Ten strictly correlated electrons in an exponential cloud with a dome-shaped core

In continuous three-dimensional space, ten electrons have a density ρ that is the sum of a part ∝ (1 − r²/4)³ for r < 2, holding 6, and a part ∝ exp(−r), holding 4. Pairs at distance d repel with w = 1/d. V is the least mean repulsion of any plan, a joint distribution of the 10 positions with density ρ.

Bounds on V are rounded outwards (lower ones down, upper ones up), and percentages come from the printed numbers unless stated otherwise. Each ⟨1/r⟩_k is rounded up.

A simple plan puts electron k in the k-th concentric shell of unit charge, in a random direction. By Newton's theorem it sees the inner ones as central charges, so V ≤ Σ(k − 1)⟨1/r⟩_k ≤ 1·1.44 + 2·1.16 + 3·0.988 + 4·0.863 + 5·0.756 + 6·0.643 + 7·0.463 + 8·0.312 + 9·0.196 ≤ 25.4.

Upper bounds. The mean number N(r) within r is 1, 2, … at r = 0.601, 0.790, 0.943, 1.09, 1.24, 1.42, 1.76, 2.67, 3.92. Cut ρ into 2000 thin shells of equal weight, deal them into 200 equally likely configurations, optimize each one's angles and rotate it at random. Placing electrons at N(r) = t, 1 + t, 2 + t, … for 0 < t < 1 gives V ≤ 21.374, the zigzag t, 2 − t, 2 + t, 4 − t, 4 + t, … gives 21.299, and annealing the deal gives 21.286 (6 s).

Lower bounds. Suppose w ≥ g = u(r) + u(r′) + Σ_{l≤L} K_l(r, r′) P_l(cos θ) at all radii and mutual angles θ, where each kernel K_l is positive semidefinite. Summed over all pairs and self-pairs, its term is a sum of squared multipole moments, which average at least those of ρ (zero for l > 0). So V ≥ 9∫ρu + ½∬ρρK₀ − ½Σ∫ρK_l(r, r). A semidefinite program finds g in 18 radial splines, and interval arithmetic checks it everywhere, lowering it slightly where needed. Gaps to the best plan are relative to its repulsion:
L | unknowns | V ≥ | gap | time | g at r = r′ = 1.2
0 | 171 | 16.468 | 23% | 6 s | 0.417
1 | 342 | 20.632 | 3.1% | 9 s | 0.585 + 0.236 cos θ
2 | 513 | 21.159 | 0.60% | 10 s | 0.634 + 0.307 cos θ + 0.090 P₂
3 | 684 | 21.227 | 0.28% | 13 s | 0.656 + 0.346 cos θ + 0.134 P₂ + 0.030 P₃
4 | 855 | no gain | 0.28% | 14 s | 0.656 + 0.346 cos θ + 0.134 P₂ + 0.030 P₃
Terms of g under 0.0005 in size are left out.

So 21.227 ≤ V ≤ 21.286. What follows is uncertified. In the best plan, multipole fluctuations account for 4% of the unrounded gap (l = 0), 3% (l = 1), 8% (l = 2) and 7% (l = 3). The rest is any other l, w − g on the plan's pairs, and discretization.

The bound's derivative approximates the Kantorovich potential v = δV/δρ; a trap −v would balance the repulsion. The last three columns are averages over the best plan, for an electron at r and for the count within r:
r | N(r) | ρ | v − v(6.3) | r² × outward force | distance to nearest neighbour | count's variance
0.34 | 0.20 | 1.2 | 5.62 | 0.16 | 1.1 | 0.16
0.5 | 0.61 | 1.1 | 5.36 | 0.47 | 1.1 | 0.24
0.72 | 1.59 | 0.85 | 4.90 | 1.16 | 1.1 | 0.37
0.88 | 2.58 | 0.68 | 4.53 | 1.78 | 1.1 | 0.36
1 | 3.40 | 0.55 | 4.25 | 2.29 | 1.2 | 0.63
1.2 | 4.76 | 0.36 | 3.80 | 3.13 | 1.2 | 0.34
1.3 | 5.37 | 0.27 | 3.59 | 3.52 | 1.2 | 0.55
1.5 | 6.33 | 0.13 | 3.18 | 4.23 | 1.3 | 0.67
2.1 | 7.40 | 0.019 | 2.25 | 5.77 | 1.7 | 0.25
3.1 | 8.40 | 0.0072 | 1.27 | 7.17 | 2.5 | 0.24
4.7 | 9.39 | 0.0014 | 0.446 | 8.09 | 3.6 | 0.24
6.3 | 9.80 | 0.00029 | 0 | 8.46 | 5.1 | 0.16

How closely the rounded series for g follow w at r = r′ = 1.2:
θ | w | L = 1 | L = 2 | L = 4
15° | 3.192 | 0.813 | 1.011 | 1.135
30° | 1.610 | 0.789 | 0.956 | 1.049
45° | 1.089 | 0.752 | 0.874 | 0.929
60° | 0.833 | 0.703 | 0.776 | 0.799
75° | 0.684 | 0.646 | 0.678 | 0.682
90° | 0.589 | 0.585 | 0.589 | 0.589
105° | 0.525 | 0.524 | 0.519 | 0.523
120° | 0.481 | 0.467 | 0.469 | 0.479
150° | 0.431 | 0.381 | 0.424 | 0.430
180° | 0.417 | 0.349 | 0.417 | 0.414

Each program's dual is a relaxed pair distribution. In any plan 10 + 2⟨Σ_{i<j} P_l(cos θ)⟩ is a mean square, but these distributions need to keep it nonnegative only for l ≤ L:
l | L = 1 | L = 2 | L = 4 | plan
1 | 0.1 | 0.2 | 0.2 | 0.3
2 | −28 | 1.9 | 1.7 | 1.8
3 | 21 | −16 | 4 | 2.2
4 | 34 | 40 | 19 | 26
5 | −2.2 | −1.8 | 18 | 6
6 | −2.4 | 21 | 7 | 13

Some of the plan's configurations, as radii and angles from the outermost, with their repulsion before rounding:
7.3 at 0°, 3.1 at 137°, 1.6 at 44°, 1.3 at 117°, 1.3 at 130°, 1.2 at 87°, 1.2 at 70°, 1.2 at 49°, 0.75 at 138°, 0.27 at 50°: repulsion 21.5
4.6 at 0°, 3.1 at 133°, 2.6 at 105°, 1.5 at 87°, 1.4 at 78°, 1.0 at 9°, 1.0 at 175°, 0.86 at 96°, 0.79 at 87°, 0.39 at 90°: repulsion 21.3
5.5 at 0°, 2.9 at 139°, 2.4 at 103°, 1.5 at 90°, 1.4 at 84°, 1.1 at 4°, 0.94 at 174°, 0.81 at 88°, 0.75 at 82°, 0.47 at 88°: repulsion 21.2
5.2 at 0°, 3.2 at 149°, 2.2 at 98°, 1.6 at 92°, 1.5 at 85°, 1.1 at 5°, 0.93 at 173°, 0.78 at 88°, 0.70 at 80°, 0.53 at 90°: repulsion 21.2
3.9 at 0°, 3.7 at 136°, 2.0 at 90°, 2.0 at 108°, 1.3 at 68°, 1.0 at 30°, 1.0 at 153°, 0.87 at 111°, 0.58 at 65°, 0.58 at 102°: repulsion 21.3